32 particles with the logarithmic repulsion −ln r in a periodic 2D cell

32 identical classical particles lie in a periodic cell of area 32, which is a square. They and their images interact by v(r) = −ln r, in a uniform neutralizing background. Enclose e₀, the least value of the energy per particle e.

Bounds, including those on the frustration, are rounded outwards (lower ones down, upper ones up). Gaps come from the printed bounds.

The edges are 5.657, 5.657, and the wave exp(2πik·x) with indices (n₁ n₂) has k² = q/32, where q = n₁² + n₂². Take Ewald's split v = s + w with s = ½E₁(πr²), and let a hat denote the Fourier transform. Then e = b + ½ Σ s(r) + ½ Σ m ŵ(k). The first sum is over a particle's partners and images, averaged over particles, and the second over k ≠ 0, with m = |Σ exp(2πik·x)|²/1024. The constant is b = [−ŝ(0) − w(0)]/2 = −0.680486. Both sums are nonnegative, so e₀ ≥ −0.6805.

A Bravais lattice fits if its reciprocal basis has integer indices with determinant ±32. The best found are:
basis | q | first three r (partners) | ½ Σ s | ½ Σ m ŵ | e, at most
(4 −4) (2 6) | 32, 40 | 1 (2), 1.118 (4), 1.803 (4) | 0.009586 | 0.011899 | −0.65900
(4 −4) (5 3) | 32, 34 | 1 (2), 1.031 (2), 1.25 (2) | 0.01037 | 0.01297 | −0.65714
(4 4) (4 −4) | 32, 32 | 1 (4), 1.414 (4), 2 (4) | 0.01117 | 0.01405 | −0.65526
(5 −2) (1 6) | 29, 37 | 0.952 (2), 1.075 (2), 1.275 (2) | 0.01142 | 0.01445 | −0.65461
None of 304 numerical descents beats the first.

Following Delsarte and Yudin, move a function g(x) = Σ g_k cos(2πk·x)/32 from the first sum to the second. Both stay nonnegative if g lies below s summed over images and g_k ≥ −ŵ(k), and the bound rises by [g₀ − g(0)]/2. Linear programs find g, and Taylor bounds on boxes prove the inequality. Gaps are relative to the 0.0215 between b and the upper bound. Unused waves have g_k = 0, so their ½ Σ m ŵ is dropped, which is listed for the best trial on the same scale. The relaxed (dual) optimum can give an unused wave an impossible m ≤ −0.002, and the first with k² < 5.5 is named.
q up to | waves | lower bound | gap | dropped | violated | seconds
10 | 36 | −0.6783 | 90% | 55% | m(3 2) = −0.51 | 0.1
20 | 68 | −0.6726 | 63% | 55% | m(4 3) = −0.21 | 0.2
34 | 108 | −0.6715 | 58% | 23% | m(6 3) = −0.13 | 0.5
68 | 220 | −0.66054 | 7.2% | under 0.1% | m(6 6) = −0.21 | 0.3
106 | 340 | −0.66023 | 5.7% | under 0.1% | m(11 0) = −0.042 | 0.5
160 | 504 | −0.66022 | 5.7% | under 0.1% | m(10 8) = −0.0094 | 0.8
So −0.66022 ≤ e₀ ≤ −0.65900.

Some waves of the best certificate, with m averaged over those related by symmetry (uncertified; 0 means zero within the solvers' tolerance):
indices | number | q | k | ŵ | ŵ + g_k | m, relaxed | m, trial
(1 0) | 4 | 1 | 0.177 | 4.62 | 4.62 | 0 | 0
(1 1) | 4 | 2 | 0.250 | 2.09 | 2.09 | 0 | 0
(2 0) | 4 | 4 | 0.354 | 0.860 | 0.851 | 0 | 0
(3 3) | 4 | 18 | 0.750 | 0.0483 | 0.0331 | 0 | 0
(4 2) | 8 | 20 | 0.791 | 0.0357 | 0.0215 | 0 | 0
(4 3) | 8 | 25 | 0.884 | 0.0175 | 0.00639 | 0 | 0
(5 0) | 4 | 25 | 0.884 | 0.0175 | 0.00658 | 0 | 0
(5 1) | 8 | 26 | 0.901 | 0.0153 | 0.00494 | 0 | 0
(5 2) | 8 | 29 | 0.952 | 0.0102 | 0.0018 | 0 | 0
(4 4) | 4 | 32 | 1.000 | 0.00688 | 0.00027 | 0 | 0.50
(5 3) | 8 | 34 | 1.031 | 0.00532 | 0 | 0.22 | 0
(6 0) | 4 | 36 | 1.061 | 0.00413 | 0 | 0.12 | 0
(6 1) | 8 | 37 | 1.075 | 0.00364 | 0 | 0.21 | 0
(6 2) | 8 | 40 | 1.118 | 0.00251 | 0 | 0.12 | 0.50
(5 4) | 8 | 41 | 1.132 | 0.00222 | 0 | 0.15 | 0
(6 3) | 8 | 45 | 1.186 | 0.00136 | 0.00033 | 0 | 0
(7 0) | 4 | 49 | 1.237 | 0.000846 | 0.00077 | 0 | 0
(5 5) | 4 | 50 | 1.250 | 0.000752 | 0.00069 | 0 | 0
(7 1) | 8 | 50 | 1.250 | 0.000752 | 0.00088 | 0 | 0
(6 4) | 8 | 52 | 1.275 | 0.000594 | 0.00082 | 0 | 0
Over all waves, and from unrounded values, the trial's ½ Σ (ŵ + g_k) m is 27% of the gap, with 22% from (4 4), and its pairs' s − g is the rest.

The infinite triangular crystal has e = −0.660559. This cell provably frustrates it, by between 0.00033 and 0.0016 per particle.